A ring of 20 squares around 1/4 of a flux quantum

· · A B C · ·
· · D ○ E · ·
F G H ○ I J ·
K L ○ ○ ○ M N
· O P Q R S ·
· · T · · · ·

A flux f = 1/4 threads the hole ○, and the lettered unit squares are field-free, with Neumann walls. Bound the lowest eigenvalue λ₁ of the continuum magnetic Laplacian.

Bounds, including those on the difference between two levels, are rounded outwards (lower ones down, upper ones up). Gaps and that difference come from the printed bounds.

For an upper bound, let ψ have constant modulus, and let its phase change only across the strips from the hole to the outside: B, D, E, Q and R of length 1; IJ, KL, MN and PT of length 2; ADH, CEI and FGH of length 3. They cross at right angles in D, E, H and I, and add like resistors, to Σ1/length = 8, so λ₁ ≤ (π/2)²/(20×8) ≤ 0.0155.

From below, split ψ into its means on the squares and a remainder, which costs at least π². That gives 1/λ₁ ≤ 1/a + 1/π², where a is the lowest level of the squares' graph Laplacian, with the phase π/2 on OP. Less 0.00778, that matrix has these Gaussian pivots:

square | neighbours | diagonal | pivot
A | B D | 1.99222 | 1.992
B | A C | 1.99222 | 1.490
C | B E | 1.99222 | 1.321
D | A H | 1.99222 | 1.235
E | C I | 1.99222 | 1.183
F | G K | 1.99222 | 1.992
G | F H L | 2.99222 | 2.490
H | D G | 1.99222 | 0.745
I | E J | 1.99222 | 1.106
J | I M | 1.99222 | 1.088
K | F L | 1.99222 | 1.331
L | G K O | 2.99222 | 1.055
M | J N S | 2.99222 | 2.059
N | M | 0.99222 | 0.507
O | L P | 1.99222 | 1.033
P | O Q T | 2.99222 | 2.024
Q | P R | 1.99222 | 1.498
R | Q S | 1.99222 | 1.325
S | M R | 1.99222 | 0.267
T | P | 0.99222 | 0.00018

All 20 are positive, so a > 0.00778 and λ₁ ≥ 0.00777. On Crouzeix–Raviart triangles of diameter h:

h | edges | Liu's bound | linear Ritz | gap/Ritz | time
1 | 139 | 0.0088 | 0.0117 | 25% | 10 ms
1/2 | 518 | 0.0095 | 0.0107 | 11% | 30 ms
1/4 | 1996 | 0.00986 | 0.01032 | 4.5% | 60 ms
1/8 | 7832 | 0.00999 | 0.01018 | 1.9% | 0.4 s

Given Liu's bound on a higher level, Lehmann–Goerisch with quartic elements encloses two.

f | graph bound | given | λ₁ | λ₂ | strips' bound
1/16 | 0.000488 | λ₃ ≥ 0.193 | 0.0006331 to 0.0006333 | 0.1283 to 0.1284 | π²/10240 ≤ 0.000964
1/8 | 0.00194 | λ₃ ≥ 0.208 | 0.002530 to 0.002531 | 0.1164 to 0.1165 | π²/2560 ≤ 0.00386
1/4 | 0.00777 | λ₃ ≥ 0.246 | 0.01008 to 0.01009 | 0.08875 to 0.08876 | π²/640 ≤ 0.0155
3/8 | 0.0172 | λ₃ ≥ 0.289 | 0.02246 to 0.02247 | 0.06298 to 0.06300 | 9π²/2560 ≤ 0.0347
7/16 | 0.0230 | λ₃ ≥ 0.308 | 0.03015 to 0.03016 | 0.05187 to 0.05188 | 49π²/10240 ≤ 0.0473
1/2 | 0.0273 | λ₃ ≥ 0.318 | 0.03600 to 0.03601 | 0.04487 to 0.04489 | π²/160 ≤ 0.0617

At f = 1/2 they avoid crossing by 0.00886 to 0.00889, and the lower quartic state has these probabilities, in percent and uncertified:

  ·   · 3.5 1.8 0.7   ·   ·
  ·   · 5.3   ○ 0.1   ·   ·
9.5 8.7 7.2   ○ 0.1 0.6   ·
9.7 9.2   ○   ○   ○ 1.6 1.7
  · 9.2 8.4 6.6 4.5 2.9   ·
  ·   · 8.7   ·   ·   ·   ·